Freezing one spin at a time: a lower bound for a C₁₄H₁₄ dication with one hexagon in the Hubbard model

The neutral parent is C₁₄H₁₄, with the SMILES [CH2]C=C(C=C)c1cccc(C([CH2])=C)c1. Its 14 carbons, numbered in that order, have one π orbital each, and the 14 bonds are 1–2–3–4–5, 6–7–…–12, 3–6, 6–14, 10–14 and 11–13. The Hamiltonian is H = −t Σ hᵢⱼ + U Σ nᵢ↑nᵢ↓, where hᵢⱼ = Σσ (c†ᵢσ cⱼσ + h.c.) hops along a bond. Here t = 1 and U = 2, so energies are in units of t.

We bound E₀, the lowest energy of this finite lattice model with 12 π electrons, from below using only 14×14 matrices.

Bounds are rounded outwards (lower ones down, upper ones up), unless marked “about”. Gaps and percentages come from the printed numbers.

The Hückel levels are ±2.310, ±1.934, ±1.503, ±1 (twice), ±0.816 and 0 (twice), so 12 free electrons close a shell below a gap of 0.816. Minimizing the one-body part and the interaction separately gives about −17.13. From above, the best determinant found, which breaks spin symmetry with |n↑ − n↓| up to 0.41, gives −11.835 and a matrix-product state of bond dimension 200 gives E₀ ≤ −12.744, a correlation energy of 0.909.

Every multiplet has a state with six electrons of each spin. Write H = H↑ + H↓, where H↑ has the up spins' one-body terms and half of the interaction. The down electrons don't move in H↑ (a Falicov–Kimball model), so its minimum is found by freezing them on six atoms, raising those by 1, and filling the lowest six levels. H↓ has the same minimum. There are 3,003 patterns, in 1,355 symmetry classes, and all were bounded in interval arithmetic in 0.1 s. These are the lowest eight and the highest two. A bond is cut if just one of its ends holds a frozen electron.

frozen on | equivalent patterns | bonds cut | moving electrons there | energy ≥
{1, 3, 5, 12, 13, 14} | 1 | 9 | 1.31 | −6.8934
{1, 3, 5, 7, 12, 13} | 1 | 9 | 1.31 | −6.8926
{1, 3, 5, 9, 12, 13} | 1 | 9 | 1.32 | −6.8864
{1, 3, 5, 8, 12, 13} | 1 | 9 | 1.30 | −6.8847
{1, 3, 5, 10, 12, 13} | 1 | 10 | 1.31 | −6.8829
{1, 3, 5, 6, 12, 13} | 1 | 8 | 1.34 | −6.8599
{1, 5, 7, 9, 12, 13} | 1 | 8 | 1.32 | −6.8417
{1, 5, 7, 12, 13, 14} | 1 | 8 | 1.33 | −6.8375
{6, 7, 8, 10, 11, 14} | 1 | 5 | not unique | −5.8796
{6, 7, 8, 9, 10, 14} | 1 | 2 | not unique | −5.8495

With {1, 3, 5, 12, 13, 14} frozen, the filled levels are −2.108, −1.642, −1.295, −0.793, −0.618 and −0.437, and the next is 0.743. Before rounding, the filled levels add up to the table's first energy, so E₀ ≥ 2×(−6.8934) = −13.7868. That closes 76% of the distance from −17.13 to the upper bound and leaves 115% of the correlation energy.

Nothing yet makes the frozen and the moving electrons share one density, as the two spins do at Sᶻ = 0 in any multiplet. Adding Σ wᵢ(nᵢ↑ − nᵢ↓) to H↑ and subtracting it from H↓ leaves H unchanged, and keeps the halves mirror images. A moving electron now pays wᵢ and a frozen one −wᵢ. The table gives mean densities per spin and atom for the pattern above, each rounded on its own, and tuned values of w, with w₁ = 0.

equivalent atoms | frozen | moving | trial state | w
1, 5 | 1 | 0.21 | 0.42 | 0
2, 4 | 0 | 0.68 | 0.46 | 0.09
3 | 1 | 0.27 | 0.38 | 0.03
6 | 0 | 0.58 | 0.48 | 0.1
7 | 0 | 0.50 | 0.46 | 0.06
8 | 0 | 0.54 | 0.48 | 0.08
9 | 0 | 0.51 | 0.46 | 0.06
10 | 0 | 0.55 | 0.49 | 0.09
11 | 0 | 0.64 | 0.42 | 0.09
12, 13 | 1 | 0.16 | 0.31 | −0.14
14 | 1 | 0.30 | 0.46 | 0.05

lowest patterns now | bonds cut | filled levels' sum ≥ | Σw over the pattern | energy ≥
{1, 4, 7, 9, 11, 14} | 12 | −6.1262 | 0.35 | −6.4762
{1, 3, 4, 7, 9, 11} | 11 | −6.1459 | 0.33 | −6.4759
{1, 4, 7, 9, 11, 12} | 9 | −6.3140 | 0.16 | −6.4740
{2, 4, 7, 9, 11, 14} | 13 | −6.0336 | 0.44 | −6.4736
{1, 4, 6, 8, 10, 12} | 12 | −6.2512 | 0.22 | −6.4712
{1, 3, 4, 7, 9, 12} | 9 | −6.3711 | 0.1 | −6.4711

So E₀ ≥ 2×(−6.4762) = −12.9524, and the gap shrinks by 80%, to 23% of the correlation energy. For other U and electron numbers N the same steps give:

U | N | a lowest pattern at w = 0 | bonds cut | E₀ ≥ | with tuned w | E₀ ≤ (determinant)
−4 | 12 | {2, 4, 6, 8, 10, 11} | 13 | −33.040 | −32.682 | −30.201
0.5 | 12 | {1, 3, 5, 7, 12, 13} | 9 | −16.146 | −15.873 | −15.788
4 | 12 | {1, 3, 5, 8, 12, 13} | 9 | −11.714 | −10.769 | −8.131
8 | 12 | {1, 5, 7, 9, 12, 13} | 8 | −9.653 | −8.772 | −5.506
16 | 12 | {1, 5, 7, 8, 12, 13} | 6 | −8.443 | −7.589 | −4.473
2 | 10 | {1, 2, 5, 12, 13} | 4 | −13.720 | −13.025 | −11.836
2 | 14 | {2, 4, 6, 8, 10, 12, 13} | 14 | −12.276 | −12.276 | −10.709